Two proposed lower bounds for three attracting masses, 1, 5 and 7

In the 3D continuum (ħ = 1), three particles with masses 1, 5 and 7 have
H = p₁²/2 + p₂²/10 + p₃²/14 − 2/r₁₂ − 3/r₁₃ − 2/r₂₃.
E is the bottom of the spectrum at zero total momentum.
Test these claims.
(a) Replace each −g/r by its tangent in r², −3g/(2d) + gr²/(2d³), with g/d³ = 2mᵢmⱼ. All six modes then have frequency √26, so E ≥ 3√26 − 1.5·(40^(1/3) + 126^(1/3) + 280^(1/3)).
(b) The local energy of exp(−5r₁₂/3 − 21r₁₃/8 − 35r₂₃/6) is −183/16 − (35/8)·cos θ₁ − (35/18)·cos θ₂ − (35/16)·cos θ₃, with θᵢ the angle at i. A triangle's cosines sum to at most 3/2, at 60°, so E ≥ −183/16 − (35/8 + 35/18 + 35/16)/2.

Final and intermediate bounds are rounded outwards (lower ones down, upper ones up) unless marked otherwise, with their coefficients rounded in the safe direction. The gap comes from the printed bounds.

1. A trial state. Any state's mean energy bounds E from above. Put r₁₂ = x + y, r₁₃ = x + z, r₂₃ = y + z, with volume r₁₂r₁₃r₂₃ dx dy dz. For the weight exp(−αx − βy − γz), let Π = αβγ. In units of 1/Π³, the overlap (the integral of 1) is 2(α + β + γ)(αβ + αγ + βγ) − 4Π, and the integral of 1/r₁₂ is 2α²β² + (α + β + γ)Π. By parts, ψ = e^(−F) has ⟨p²⟩ = ⟨∇²F⟩/2. Take ψ = exp(−r₁₂ − 3r₁₃/2 − 7r₂₃/2).
ψ² has (α, β, γ) = (5, 9, 10), Π = 450 and overlap 2·24·185 − 4·450 = 7080. 1/r₁₂ gives 2·45² + 10800 = 14850, 1/r₁₃ gives 2·50² + 10800 = 15800 and 1/r₂₃ gives 2·90² + 10800 = 27000.
Then p₁² gives 14850 + (3/2)·15800 = 38550, p₂² gives 14850 + (7/2)·27000 = 109350 and p₃² gives (3/2)·15800 + (7/2)·27000 = 118200. The kinetic energy is (1/2)·38550 + 0.1·109350 + (1/14)·118200 = 270570/7 and the net attraction is 2·14850 + 3·15800 + 2·27000 = 131100.
Multiplying the exponents by λ gives ⟨H⟩ ≤ 5.4595λ² − 18.516λ. At λ ≈ 1.696, E ≤ −18.516²/(4·5.4595) ≤ −15.69.

2. A bound that holds. Each of these momenta is conjugate to its pair's separation, and is squared using p₁ + p₂ + p₃ = 0:
k₁₂ = 0.8p₁ − p₂/5, k₁₂² = 0.8p₁² + p₂²/5 − 0.16p₃²
k₁₃ = 5p₁/6 − p₃/6, k₁₃² = 5p₁²/6 − 5p₂²/36 + p₃²/6
k₂₃ = 2p₂/3 − p₃/3, k₂₃² = −2p₁²/9 + 2p₂²/3 + p₃²/3
The kinetic energy is at least 0.266k₁₂² + 0.384k₁₃² + 0.149k₂₃², term by term:
p₁²: 0.8·0.266 + (5/6)·0.384 − (2/9)·0.149 ≤ 1/2
p₂²: 0.2·0.266 − (5/36)·0.384 + (2/3)·0.149 ≤ 0.1
p₃²: −0.16·0.266 + (1/6)·0.384 + (1/3)·0.149 ≤ 1/14
As ak² − g/r ≥ −g²/(4a), E ≥ −(4/0.266 + 9/0.384 + 4/0.149)/4 ≥ −16.34.

3. The claims.
(a) comes to −7.17 (rounded down), and is false: the trial state lies at least 8.52 below it. −1/r is concave in r², so its tangents lie above it, and the number is an upper bound.
(b) comes to about −15.691, which the bounds here don't decide, though a numerical estimate of E, −15.72 (uncertified), is below it. The argument fails. With unequal weights the equilateral triangle isn't the worst: the cosine terms reach ((35/8)·(35/16)/(35/18) + (35/8)·(35/18)/(35/16) + (35/16)·(35/18)/(35/8))/2 ≈ 4.891, not 4.253.

Result: −16.34 ≤ E ≤ −15.69. The gap is 4.1% of the trial state's total binding, 15.69.